Partition function of an Ising antiferromagnet on a wheel of 11 spokes

Spins σ = ±1 on sites a to l have H = −ΣJσσ′ over 22 bonds.
J = −1: ab, ad, ae, af, ag, ak, al, bc, ef, fg, gh, hi, kl
J = −2: ac, ah, ai, aj, bl, cd, de, ij, jk
Bound ln Z at kT = 2.

Bounds are rounded outwards (lower ones down, upper ones up), and the gaps between them come from the printed numbers.

As a trial state, keep only the tree ac, ah, bc, bl, cd, de, ef, fg, ij, jk, kl. Correlations multiply along it, with t₁ = tanh(1/2) = 0.4621 and t₂ = tanh(1) = 0.7616, so the other bonds' J⟨σσ⟩ are: ab via c, −t₁t₂; ad via c, −t₂²; ae via cd, t₂³; af via cde, −t₁t₂³; ag via cdef, t₁²t₂³; ai via cblkj, −2t₁²t₂⁴; aj via cblk, 2t₁²t₂³; ak via cbl, −t₁²t₂²; al via cb, t₁t₂²; gh via fedca, −t₁²t₂⁴; hi via acblkj, t₁²t₂⁵. Gibbs–Bogoliubov adds (−t₁t₂ − t₂² + t₁t₂² + t₂³ − t₁²t₂² − t₁t₂³ + 3t₁²t₂³ − 3t₁²t₂⁴ + t₁²t₂⁵)/T to 12 ln 2 + 7 ln cosh(1) + 4 ln cosh(1/2), so ln Z ≥ 11.620. Retuning the tree's correlations gives 11.668, with ef moving most, to −0.32.

If a random tree contains each bond with probability ρ, then H is the mean of tree models with couplings J/ρ, and convexity bounds ln Z from above. With the two trees
ab, ac, ae, ag, ah, ak, al, de, fg, ij, jk
ad, af, ai, aj, bc, bl, cd, ef, gh, hi, kl
equally likely, ln Z ≤ 12 ln 2 + (13/2) ln cosh(1) + (9/2) ln cosh(2) ≤ 17.100. Weighting all spanning trees by Π|J| makes ρ = |J| times the effective resistance: it runs from about 0.33 on ad to about 0.70 on bl. The unrounded values give 16.947.

Any n sites can hold Σρ ≤ n − 1, and within that limit the best ρ evens out |J|/ρ. Taking the densest part each time, and then contracting it, gives the bonds among a, h, i, j, k, with Σ|J| = 12 for four tree bonds; then ab, ac, ad, ae, al, bc, bl, cd, de, kl, with Σ|J| = 14 for five tree bonds; then af, ag, ef, fg, gh, with Σ|J| = 5 for two tree bonds. So ln Z ≤ 12 ln 2 + 4 ln cosh(3/2) + 5 ln cosh(7/5) + 2 ln cosh(5/4) ≤ 16.841, whatever the signs.

Splitting Z by the relative signs of some spins merges them into one, which feels the sum of their fields. Each line bounds one branch's ln Z with its own best ρ, after any constant ΣJσσ′/T among the merged spins.
a = i: field −b − 2c − d − e − f − g − 3h − 4j − k − l; −1 + 11 ln 2 + ln cosh(2) + 2 ln cosh(3/2) + 5 ln cosh(7/5) + 2 ln cosh(5/4) ≤ 14.762
a = −i: field −b − 2c − d − e − f − g − h − k − l; 1 + 11 ln 2 + 3 ln cosh(4/3) + 2 ln cosh(5/4) + 5 ln cosh(1) ≤ 14.188
a = i = c: field −2b − 3d − e − f − g − 3h − 4j − k − l; −2 + 10 ln 2 + ln cosh(2) + 6 ln cosh(3/2) + 2 ln cosh(5/4) ≤ 12.661
a = i = −c: field d − e − f − g − 3h − 4j − k − l; 10 ln 2 + ln cosh(2) + 2 ln cosh(3/2) + 4 ln cosh(9/8) + 2 ln cosh(1) ≤ 12.964
a = −i = c: field −2b − 3d − e − f − g − h − k − l; 10 ln 2 + 2 ln cosh(3/2) + 2 ln cosh(5/4) + 5 ln cosh(1) ≤ 12.083
a = −i = −c: field d − e − f − g − h − k − l; 2 + 10 ln 2 + 7 ln cosh(1) + 2 ln cosh(3/4) ≤ 12.485
The table sums Z over these branches and those of further splits, giving each its own retuned tree for the lower bound. The spins are picked greedily for the upper bound, in an untimed search. Gaps are relative to ln Z − 12 ln 2, which by enumeration is 3.778.
spins merged | ln Z ≥ | ln Z ≤ | gap | time
ai | 11.808 | 15.209 | 90% | 0.1 s
aic | 11.877 | 13.984 | 56% | 0.2 s
aicf | 11.986 | 13.282 | 34% | 0.3 s
aicfk | 12.055 | 12.664 | 16% | 0.3 s
aicfkg | 12.072 | 12.380 | 8.2% | 0.5 s
aicfkgb | 12.087 | 12.214 | 3.4% | 0.7 s
aicfkgbd | 12.096 | 12.097 | 0.026% | 0.2 s

Of eleven rings of 3 bonds, all are frustrated; of eleven rings of 4 bonds, none is frustrated. Enumeration gives the levels −17 (×4), −15 (×26), −13 (×58), −11 (×132), … and ln Z = 12.096. Bethe's choice ρ = 1 gives 13.783, which the bounds already show to be too high. At other temperatures, without branching, ln Z is bounded as follows.
T | tree ≥ | exact | reweighted ≤
8 | 8.56 | 8.65 | 8.99
4 | 9.24 | 9.48 | 10.86
1 | 18.88 | 19.20 | 31.74
1/2 | 35.45 | 35.50 | 62.70